Raising a 2-RDM bound without knowing the answer: 6 electrons in 7 orbitals of the cation C=C=[C+]C with its C2–C3 bond stretched to 1.40 Å

The cation C₄H₅⁺ (SMILES C=C=[C+]C, with its heavy atoms numbered from the left), with its C2–C3 bond stretched from 1.24 to 1.40 Å. Its heavy atoms lie in the xy plane. Bond lengths in Å: C3–C4 1.39. We keep 6 electrons in 7 localized RHF/cc-pVDZ orbitals, and freeze the other 22. Filled in the mean field: 1 = σ(C3–C4), 2 = σ(C2–C3), 3 = π(C2–C3). Empty: 4 = pz(C3), 5 = π*(C2–C3), 6 = σ*(C2–C3), 7 = σ*(C3–C4).

H = Σ h_pq E_pq + ½ Σ (pq|rs)(E_pq E_rs − δ_qr E_ps), where E_pq = a_p†a_q + b_p†b_q, and a and b annihilate up and down electrons. Our bounds are for this finite model, defined by these rounded integrals, with h_pq = h_qp, (pq|rs) = (qp|rs) = (rs|pq) and all others zero. Repulsion integrals under 15 were replaced by their mean field. All energies are in millihartree.
h11 = −3423, h22 = −3623, h33 = −2843, h44 = −2849, h55 = −2469, h66 = −2507, h77 = −2149, h12 = −79, h16 = −29, h17 = −350, h26 = 231, h27 = 40, h35 = 275, h56 = −1, h57 = 1, h67 = 132
(11|11) = 747, (11|22) = 386, (11|33) = 405, (11|44) = 511, (11|55) = 380, (11|66) = 418, (11|77) = 671, (22|22) = 726, (22|33) = 518, (22|44) = 502, (22|55) = 511, (22|66) = 697, (22|77) = 373, (33|33) = 466, (33|44) = 443, (33|55) = 461, (33|66) = 521, (33|77) = 377, (44|44) = 559, (44|55) = 426, (44|66) = 521, (44|77) = 479, (55|55) = 505, (55|66) = 541, (55|77) = 356, (66|66) = 721, (66|77) = 401, (77|77) = 670
(13|13) = 29, (14|14) = 45, (15|15) = 26, (16|16) = 18, (17|17) = 145, (23|23) = 72, (24|24) = 36, (25|25) = 29, (26|26) = 154, (34|34) = 16, (35|35) = 135, (36|36) = 34, (37|37) = 16, (45|45) = 15, (46|46) = 42, (47|47) = 35, (56|56) = 49, (57|57) = 19
(11|16) = 64, (11|17) = 30, (11|26) = −91, (11|27) = 21, (11|35) = −135, (11|67) = 29, (22|16) = −26, (22|17) = 88, (22|27) = −51, (22|67) = 25, (33|17) = 81, (33|26) = −24, (33|27) = −16, (33|35) = −31, (44|17) = 102, (44|26) = −92, (44|35) = −93, (44|67) = 23, (55|17) = 74, (55|26) = 24, (55|27) = −17, (55|35) = 26, (66|16) = −19, (66|17) = 101, (66|27) = −44, (66|67) = 31, (77|16) = 51, (77|17) = −15, (77|26) = −89, (77|27) = 19, (77|35) = −120, (77|67) = 26
(12|26) = −17, (12|35) = −16, (13|15) = −26, (13|23) = 19, (13|37) = 18, (13|57) = −22, (14|24) = 26, (14|46) = −24, (14|47) = 37, (15|23) = −24, (15|37) = −18, (15|56) = −17, (15|57) = 21, (16|26) = −16, (16|35) = −17, (17|26) = −34, (17|35) = −40, (17|67) = 22, (23|56) = 53, (23|57) = −17, (24|46) = −33, (24|47) = 20, (25|36) = 30, (26|35) = 111, (26|67) = −21, (37|57) = −16, (46|47) = −17

We want a good lower bound on the energy E of the lowest singlet, and will compare with a trial state only at the end. The variational 2-RDM (two-electron reduced density matrix) lower bound, or bootstrap, is a semidefinite program. Its unknowns are the one- and two-body moments (expectation values), and it minimizes ⟨H⟩ under conditions that the true state meets. The moments that it finds, the minimizer, need not be those of any state. They can be taken real, and averaged over spin rotations and the changes of orbitals' signs that leave H unchanged. We start with the sum rules ⟨N⟩ = 6, ⟨E_pq N⟩ = 6⟨E_pq⟩ and ⟨S²⟩ = 0, and with ⟨O†O⟩ ≥ 0 for every O that removes two electrons (the P condition), adds two (Q) or moves one (G). At each step we try further conditions, going on to larger ones, up to a limit, if none gains much. We shortlist them by their results, and from that list keep the cheapest that gains at least half as much as the best.

For orbital 1, say, α1 = a1†a1, β1 = b1†b1, α1′ = 1 − α1, n1 = E11, m1 = 2 − n1, S1 is its spin, and s1 and d1 project on single and double occupation. Numbers are computed in floating point unless they are called proved. Proved bounds are rounded outwards. Unproved energies and gains can be off by 1 in their last digit, as we round them so that they add up. Working uses the printed numbers, an expectation value given without working uses the unrounded moments, and a 0 may be a small number rounded.

Step 1. P, Q and G give −12880.716. We show a few of the moments, rounded, in units of 10⁻⁴.
moment | meaning | minimizer
m3 | holes in π(C2–C3) | 786
n5 | electrons in π*(C2–C3) | 688
m2 | holes in σ(C2–C3) | 218
m3n5 | holes in π(C2–C3) times electrons in π*(C2–C3) | 1264
m2n6 | holes in σ(C2–C3) times electrons in σ*(C2–C3) | 323
m1n7 | holes in σ(C3–C4) times electrons in σ*(C3–C4) | 252
S2·S3 | spin correlation of σ(C2–C3) and π(C2–C3) | −68
S5·S6 | spin correlation of π*(C2–C3) and σ*(C2–C3) | −68
S2·S6 | spin correlation of σ(C2–C3) and σ*(C2–C3) | −51
E53² | a pair from π(C2–C3) to π*(C2–C3) | −3141
E62E53 | electrons from σ(C2–C3) to σ*(C2–C3) and from π(C2–C3) to π*(C2–C3) | −1778
E71² | a pair from σ(C3–C4) to σ*(C3–C4) | −1425

Erdahl's T1 condition is ⟨O†O + OO†⟩ ≥ 0 for any sum O of products of three annihilators. The three-body terms cancel. T2 is like T1, but for products of a creator followed by two annihilators. The negative eigenvalues of the whole T1 matrix, over spin orbitals, add up to −1264 in those units, with most weight on products of the orbitals 167 (8%), 256 (6%), 147 (6%) and 234 (5%). Those of T2 add up to −6882, led by 2†17 (3%), 6†34 (3%), 3†26 (2%) and 1†25 (2%).

To find the numbered tests, we scan thousands of simple inequalities at the minimizer, and pick a few that it breaks, favouring short ones with a large estimated gain.

(1) X = α2′ + α7 − α1′ takes integer values, so X(X − 1) ≥ 0.
⟨½X(X − 1)⟩ = ⟨α1′ − α1′α2′ − α1′α7 + α2′α7⟩ = 76 − 42 − 63 + 20 = −9, which is impossible.

(2) W = 3 S2·S3 + 2 S2·S6 vanishes unless σ(C2–C3) has an unpaired electron. If only orbital 3 has one too, W ≥ −9/4, and if only 6 has, W ≥ −3/2. If both have, W is 5/4 in the quartet and −5/4 ± ½√7 in the doublets. So, rounding down, W ≥ −(21/8) s2.
⟨(21/8) s2 + 3 S2·S3 + 2 S2·S6⟩ = (21/8)(86) + 3(−68) + 2(−51) ≈ −80, which is impossible.

Braces limit O to some orbitals. Three sets in braces give the orbitals for each of O's three factors. Doublet or quartet limits O to that spin. We can ask that a few orbitals have a positive reduced density matrix, with only the electron numbers and spins that the other orbitals can complete. Its higher moments are new unknowns, shared with any other condition on those orbitals. The Brillouin conditions are ⟨[H, E_pq]⟩ = 0, which holds in any eigenstate.
A condition's cost is its number of Lagrange multipliers: one for an equation or inequality, and r(r + 1)/2 for each spin block with r rows, which makes 3724 for P, Q and G. Its least eigenvalue is that of its matrix at the current minimizer, in the moments' units, with a row for each distinct product of operators. Its gain is the rise in the bound when we add it and solve again. A density matrix has a row for each allowed state. Higher moments are chosen to make the least eigenvalue as large as possible, even where kept conditions share them.
To search for good orbitals for a type of condition, we estimate the gains of many choices, solve with up to three of the most promising, and list the best. Other candidates may just take the orbitals of a numbered test. In all we solve with 16 conditions, and list 9.
condition | cost | least eigenvalue | gain
(1) alone | 1 | – | 0.122
Brillouin conditions | 21 | – | 0.000
density matrix of {1,2,7} | 105 | −3.7 | 1.209
density matrix of {2,3,6} | 105 | −1.3 | 0.582
quartet T1 on {1,2,3,5,6,7} | 210 | −18 | 0.624
(2) for every choice of orbitals | 210 | – | 0.348
quartet T2 on {1,2,6,7} | 300 | −24 | 1.059
T2 on {1,2,7}†{1,2}{6,7} | 378 | −25 | 1.070
doublet T1 on {1,2}{6,7}{3,4,5,7} | 465 | −20 | 0.887
Nothing comes from the Brillouin conditions, since P, Q and G are the same in any orbitals, so that no rotation of the minimizer can lower its energy. We keep the density matrix of {1,2,7}, and the bound rises to −12879.507.

Step 2. From here on we mostly pick moments that have changed a lot, or that a test below depends on.
moment | meaning | last minimizer | minimizer
d6 | σ*(C2–C3) doubly occupied | 55 | 60
n4 | electrons in pz(C3) | 122 | 95
m1m2 | holes in σ(C3–C4) times holes in σ(C2–C3) | 160 | 95
S5·S7 | spin correlation of π*(C2–C3) and σ*(C3–C4) | −24 | −31
E63² | a pair from π(C2–C3) to σ*(C2–C3) | −531 | −684

The negative eigenvalues of T1 add up to −972, led by 256 (9%), 137 (7%), 126 (6%) and 167 (5%). Those of T2 add up to −5587, led by 3†26 (3%), 5†17 (2%), 6†34 (2%) and 5†26 (2%).

(3) The spin of σ*(C2–C3) can't pair fully with σ(C2–C3) and π*(C2–C3) at once. They have spin j ≤ 1, and its product with a spin ½ is at least −(j + 1)/2. So S6·(S2 + S5) ≥ −s6.
⟨s6 + S2·S6 + S5·S6⟩ = 94 + (−51) + (−66) = −23, which is impossible.

(4) The spin of π*(C2–C3) can couple to σ*(C3–C4) only while that holds one electron, and S5·S7 is −¾ in a singlet and ¼ in a triplet. So S5·S7 ≥ −¾ s7.
⟨¾ s7 + S5·S7⟩ = ¾(23) + (−31) = −13.75, which is impossible.

We solve with 18 conditions, and list 10.
condition | cost | least eigenvalue | gain
density matrix of {5,7} | 15 | −2.3 | 0.074
(4) for every choice of orbitals | 42 | – | 0.162
(3) for every choice of orbitals | 105 | – | 0.335
doublet T1 on {2,3}{2,6}{1,3,5,6} | 253 | −19 | 0.575
quartet T2 on {2,3,5,6} | 300 | −22 | 0.939
density matrices of all pairs | 315 | −5.0 | 0.268
T2 on {1,2,7}†{1,2}{6,7} | 378 | −19 | 0.420
quartet T1 | 630 | −15 | 0.563
T1 on {1,2,4,6,7} | 875 | −28 | 1.049
T2 on {1,2,3,5,6}†{6}{1,2,3,5} | 1030 | −20 | 1.002
We keep doublet T1 on {2,3}{2,6}{1,3,5,6}, and the bound rises to −12878.932.

Step 3.
moment | meaning | last minimizer | minimizer
m2m3 | holes in σ(C2–C3) times holes in π(C2–C3) | 222 | 175
S1·S3 | spin correlation of σ(C3–C4) and π(C2–C3) | −20 | −25
S1·S5 | spin correlation of σ(C3–C4) and π*(C2–C3) | −7 | 1
S3·S4 | spin correlation of π(C2–C3) and pz(C3) | −14 | −20
E53² | a pair from π(C2–C3) to π*(C2–C3) | −3108 | −3140

The negative eigenvalues of T1 add up to −740, led by 157 (8%), 236 (8%), 137 (6%) and 127 (6%). Those of T2 add up to −4476, led by 5†26 (2%), 3†17 (2%), 7†37 (2%) and 1†15 (2%).

(5) Let T = S1 + S3 + S4, the spin of σ(C3–C4), π(C2–C3) and pz(C3), and X = s3 − s1 − s4. If just 3 is singly occupied, X = 1 and a spin is left over, so T² ≥ ¾. Otherwise X ≤ 0. So T² ≥ ¾X.
⟨T² − ¾X⟩ = ⟨(3/2) s1 + (3/2) s4 + 2 S1·S3 + 2 S1·S4 + 2 S3·S4⟩ = (3/2)(17) + (3/2)(7) + 2(−25) + 2(5) + 2(−20) = −44, which is impossible.

(6) X = α3′ + β4 − α4 takes integer values, so X(X − 1) ≥ 0.
⟨½X(X − 1)⟩ = ⟨α4 − α3′α4 + α3′β4 − α4β4⟩ = 49 − 36 + 23 − 45 = −9, which is impossible.

We solve with 19 conditions, and list 11.
condition | cost | least eigenvalue | gain
(6) alone | 1 | – | 0.081
density matrix of {3,4} | 15 | −2.4 | 0.081
Brillouin conditions | 21 | – | 0.001
(5) for every choice of orbitals | 105 | – | 0.106
density matrix of {1,3,4} | 105 | −0.76 | 0.123
density matrices of all pairs | 315 | −2.6 | 0.247
quartet T1 | 630 | −13 | 0.422
T1 on {1,2,4,6,7} | 875 | −22 | 1.058
quartet T2 on {1,2,5,6,7} | 1275 | −21 | 1.209
T2 on {1,2,6,7}†{1,7}{1,2,6,7} | 1386 | −24 | 0.822
doublet T1 on {1,3,6}{1,2,3,5}{2,3,5,7} | 1431 | −24 | 0.867
We keep T1 on {1,2,4,6,7}, and the bound rises to −12877.874.

Step 4.
moment | meaning | last minimizer | minimizer
m2 | holes in σ(C2–C3) | 221 | 219
m1m3 | holes in σ(C3–C4) times holes in π(C2–C3) | 177 | 107
m3n4 | holes in π(C2–C3) times electrons in pz(C3) | 118 | 44
S2·S5 | spin correlation of σ(C2–C3) and π*(C2–C3) | 28 | 31
E52² | a pair from σ(C2–C3) to π*(C2–C3) | −210 | −311

The negative eigenvalues of T1 add up to −511, led by 137 (15%), 236 (10%), 136 (6%) and 246 (4%). Those of T2 add up to −2907, led by 5†17 (3%), 5†26 (3%), 7†37 (3%) and 7†17 (2%).

(7) The spin of π*(C2–C3) can couple to σ(C2–C3) only while that holds one electron. So S2·S5 ≤ ¼ s2.
⟨¼ s2 − S2·S5⟩ = ¼(102) − 31 = −5.5, which is impossible.

We solve with 15 conditions, and list 7.
condition | cost | least eigenvalue | gain
(7) for every choice of orbitals | 42 | – | 0.128
quartet T1 on {1,2,3,5,6,7} | 210 | −12 | 0.215
T1 on {1,3,5,7} | 220 | −17 | 0.170
density matrices of all pairs | 315 | −2.9 | 0.164
T2 on {1,2,3,5,6,7}†{1}{1,5,7} | 543 | −7.7 | 0.189
density matrix of {1,2,6,7} | 902 | −0.49 | 1.365
doublet T1 on {1,2,3,5}{1,2,5,6}{1,2,3,5,7} | 1770 | −26 | 0.942
We keep the density matrix of {1,2,6,7}, and the bound rises to −12876.509.

Step 5.
moment | meaning | last minimizer | minimizer
m3n4 | holes in π(C2–C3) times electrons in pz(C3) | 44 | 100
S3·S4 | spin correlation of π(C2–C3) and pz(C3) | −6 | −8
S4·S6 | spin correlation of pz(C3) and σ*(C2–C3) | 1 | 11
S5·S7 | spin correlation of π*(C2–C3) and σ*(C3–C4) | −22 | −6
E41E42 | electrons from σ(C3–C4) to pz(C3) and from σ(C2–C3) to pz(C3) | −470 | −515

The negative eigenvalues of T1 add up to −433, led by 356 (8%), 236 (7%), 124 (7%) and 157 (7%). Those of T2 add up to −2457, led by 3†17 (3%), 5†35 (3%), 3†35 (3%) and 5†26 (2%).

(8) W = S3·S4 − 3 S4·S6 vanishes unless pz(C3) has an unpaired electron. If only orbital 3 has one too, W ≥ −¾, and if only 6 has, W ≥ −¾. If both have, W is −½ in the quartet and ½ ± ½√13 in the doublets. So, rounding down, W ≥ −(11/8) s4.
⟨(11/8) s4 + S3·S4 − 3 S4·S6⟩ = (11/8)(6) + (−8) − 3(11) ≈ −33, which is impossible.

(9) The spin of σ*(C2–C3) can couple to pz(C3) only while that holds one electron. So S4·S6 ≤ ¼ s4.
⟨¼ s4 − S4·S6⟩ = ¼(6) − 11 = −9.5, which is impossible.

T2′ extends T2 by letting each of its two squares add its own single annihilators, on any of the same orbitals, to O.
We solve with 23 conditions, and list 12. From a long list like this one we also drop some at random, but never the best of all.
condition | cost | least eigenvalue | gain
(9) alone | 1 | – | 0.130
Brillouin conditions | 21 | – | 0.001
(9) for every choice of orbitals | 42 | – | 0.194
(8) for every choice of orbitals | 210 | – | 0.147
density matrices of all pairs | 315 | −4.5 | 0.196
T1 on {2,3,4,5,6} | 875 | −11 | 0.328
quartet T2 on {1,2,3,5,6} | 1275 | −12 | 0.643
doublet T1 on {1,2,3,5}{1,2,5,6}{1,2,3,5,7} | 1770 | −16 | 0.557
T1 on {1,2,3,5,6,7} | 2695 | −17 | 0.932
quartet T2 on {1,2,3,5,6,7} | 4095 | −17 | 2.143
T2′ on {1,2,3,5,6,7}†{1,3,5}{1,3,5,7} | 5919 | −31 | 0.815
all of T1 | 6958 | −23 | 1.737
We keep quartet T2 on {1,2,3,5,6,7}, and the bound rises to −12874.366.

We stop here, at our limit of five steps.

How much is still missing? The bound has risen by 6.350, while the sum of T2's negative eigenvalues, in units of 10⁻⁴, has gone from −6882 to −323. But that sum can't see what T2 itself misses, so a small one doesn't mean a small gap. To know, we need an upper bound.
A configuration lists the number of electrons in each orbital. The upper bound comes from a trial state, here the lowest singlet eigenvector, at −12872.808. Its main configurations, with their weights rounded down, are 2220000 95.2%, 2200200 2.4%, 2110110 0.95%, 0220002 0.36%, 2020020 0.33%, 1210101 0.12%. So the gap was 7.908 and is now 1.558, with 80% of it closed.

These five additions cost 6230. Leaving out each addition in turn would lose 0.000, 0.000, 0.062, 0.645 and 2.143. So doublet T1 on {2,3}{2,6}{1,3,5,6}, for one, could now be dropped. For comparison, P, Q and G would leave 2.822 with all of T1 at a cost of 6958, or 0.160 with all of T2′ at a cost of 74781.

For the conditions that we kept, the Lagrange multipliers write H as a constant plus terms with nonnegative expectation values (a sum-of-squares certificate, too long to print). Rounding them and the trial state, checking in exact arithmetic and rounding the result outwards proves −12874.366 ≤ E ≤ −12872.807.
Evaluating the certificate in the trial state shows where the remaining gap is, rounded so as to add up: 0.162 in P, 0.068 in Q, 0.410 in G, 0.002 in the density matrix of {1,2,7}, 0.101 in T1 on {1,2,4,6,7}, 0.115 in the density matrix of {1,2,6,7} and 0.700 in quartet T2 on {1,2,3,5,6,7}. The other condition has under 0.001.